Weighted clusters for the SU(3) Heisenberg model on the anisotropic triangular lattice, J = (1, 0.8)

SU(3) spins, each with three colours, sit on the infinite anisotropic triangular lattice. Its 2D cell has one site (A), and A(0,1) is A shifted by (0,1) cells. Each cell's three bonds form two symmetry classes:
class 1, J₁ = 1: A–A(0,1), A–A(1,−1) (making a connected net)
class 2, J₂ = 0.8: A–A(1,0) (making chains)
H = Σ J Pᵢⱼ counts each bond once. Pᵢⱼ swaps two sites' colours. Bound the ground-state energy per site, e.

Bounds are rounded outwards (lower ones down, upper ones up), and a tiny safety margin can shift even round values. Gaps and percentages come from the printed numbers.

Let p₁, p₂ be the means of ⟨P⟩ over each class. Then e = 2p₁ + 0.8 p₂. The contents of Young diagrams with at most three rows show 4p₁ ≥ −2 on a four-arm star (A, A(0,1), A(0,−1), A(1,−1), A(−1,1)) and 4p₁ + 2p₂ ≥ −2 on a six-arm star (A, A(1,0), A(−1,0), A(0,1), A(0,−1), A(1,−1), A(−1,1)). Multiplying by 0.1 and 0.4 and summing gives e ≥ −1.0000.

Any state bounds e from above. These repeat a unit along the given cell vectors, perhaps with commuting or disjoint gates on top, so that interval arithmetic can evaluate them on the infinite lattice.
optimized unit | repeated by | e ≤
three unentangled spins | (1,1) (1,−2) | 10⁻⁶
two 9-site clusters | (5,−2) (1,−4) | −0.4159
one 9-site cluster joined by three 3-site gates | (3,−3) (2,1) | −0.4175

For Anderson's cluster bound, spread one cell's total couplings, 2 for p₁ and 0.8 for p₂, over the matching terms in a cluster, to make an operator W. Averaged over its symmetry copies, ⟨W⟩ = e in the ground state, so e ≥ λ for its lowest eigenvalue λ. The weights can be tuned, and other terms added with weights that cancel over equivalent places, since neither changes that average. These are five of 36 clusters tried with tuned weights, each the best trade-off of bound and simplicity in its size range, except III, picked as a weaker contrast:
I, A with four of its six neighbours: A, A(−1,1), A(0,1), A(−1,0), A(0,−1)
II, A with its six neighbours: A, A(1,0), A(−1,0), A(0,1), A(0,−1), A(1,−1), A(−1,1)
III, a class-2 bond with six of its eight neighbours: A, A(1,0), A(−1,0), A(2,0), A(0,−1), A(1,1), A(−1,1), A(2,−1)
IV, A with its six neighbours and two further sites: A, A(1,0), A(−1,0), A(0,1), A(0,−1), A(1,−1), A(−1,1), A(1,−2), A(−1,2)
V, A with its six neighbours and four further sites: A, A(−1,1), A(0,1), A(−1,0), A(0,−1), A(1,−1), A(1,0), A(−1,2), A(−2,1), A(−2,2), A(1,−2)

The table has certified lower bounds on e, with the number of free weights in brackets. The gap is from a row's best bound to the best trial state's energy, relative to 1.3508, that state's depth below the infinite-temperature energy 14/15.
cluster | sites | bonds by class | equal weights | tuned weights | added pair terms | added three-site terms | gap | seconds
I | 5 | 5+2 | −1.4929 | −1.4001 (5) | none free | −1.4001 (9) | 73% | 0.2
II | 7 | 8+4 | −1.0822 | −0.9464 (2) | none free | −0.9431 (5) | 39% | 0.5
III | 8 | 8+3 | −1.4900 | −1.3021 (2) | −1.3006 (3) | −1.2334 (6) | 60% | 0.7
IV | 9 | 12+4 | −1.3340 | −0.9438 (3) | −0.9420 (5) | −0.9420 (15) | 39% | 2
V | 11 | 15+6 | −1.1253 | −0.9096 (19) | −0.8486 (43) | not run | 32% | 26
On V, tuned weights close 30% of the gap from −1.1253 and added pair terms 8.6%. The 7 sites of II beat the 8 of III by 0.2903.

Number the sites of IV from 1 to 9. Each row's terms share its weight evenly.
for | terms | equal weight | mean in a ground state of that W | tuned weight
p₁ | 1–4, 1–5, 1–6, 1–7 | 2/3 | −0.003 | 1.919
p₁ | 2–4, 2–6, 3–5, 3–7 | 2/3 | −0.372 | 0.021
p₁ | 4–9, 5–8, 6–8, 7–9 | 2/3 | −0.850 | 0.06
p₂ | 1–2, 1–3 | 0.4 | −0.713 | 0.796
p₂ | 4–7, 5–6 | 0.4 | −0.580 | 0.004
Equal weights let p₁ be −0.850 on 4–9 but −0.003 on the equivalent 1–4. Tuning gives these two terms the weights 0.015 and 0.48, and both means become −0.375 in a mixture of the tuned W's lowest states. For the Young diagrams [3,3,3], [5,3,1], [4,3,2], [5,2,2], [4,4,1], W's lowest levels are −0.9438, −0.9436, −0.9425, −0.9422, −0.9276, and no other sector goes below the least of them. With these rounded weights, interval Cholesky factorization proves W ≥ −0.9438, so e ≥ −0.9438.

That optimum still tells apart operators that the lattice makes equivalent. Added terms equalize the set below, the best of up to four tried, using one of the two further free weights.
added terms | mean beforehand | weight
P on 2–8, 2–9, 3–8, 3–9 | −0.307 | −0.025
P on 4–5, 6–7 | −0.076 | 0.025
The five earlier weights are now 1.888, 0.035, 0.077, 0.779, 0.021. With this rounding, W ≥ −0.9421, so e ≥ −0.9421, a gain of 0.0017. The table's −0.9420 comes from a separate certificate, with all five free weights tuned to seven decimals.

The best lower bound is the table's entry for V with added pair terms, whose certificate isn't printed. So −0.8486 ≤ e ≤ −0.4175, which is 0.4175 to 0.8486 below the unentangled state's 0. Diagonalizing 9 sites with periods (3,−3) (2,1) gives an uncertified −0.7357.
uncertified mean | optimum of cluster V | best trial state | difference × coefficient in e
p₁ | −0.3181 | −0.1990 | 0.2382
p₂ | −0.2654 | −0.0246 | 0.1926
The last column adds up to 0.4308, which differs from cluster V's gap of 0.4311 owing to rounding.

Retuning cluster IV, without added terms, at other values of J₂ gives these bounds, beside its uncertified means:
J₂ | e ≥ | p₁ | p₂
0.2 | −0.8819 | −0.45 | 0.08
0.4 | −0.8796 | −0.43 | −0.06
0.6 | −0.9030 | −0.40 | −0.16
1 | −1.0001 | −0.33 | −0.34
1.2 | −1.0826 | −0.26 | −0.46
1.6 | −1.3058 | −0.13 | −0.65
Used as a trial state at another J₂, the original ground state has energy e + (p₂)(J₂ − 0.8), which can't be below that row's bound. Since e ≤ −0.4175, J₂ = 0.2 gives p₂ ≤ (−0.8819 + 0.4175)/(−0.6) ≤ 0.774.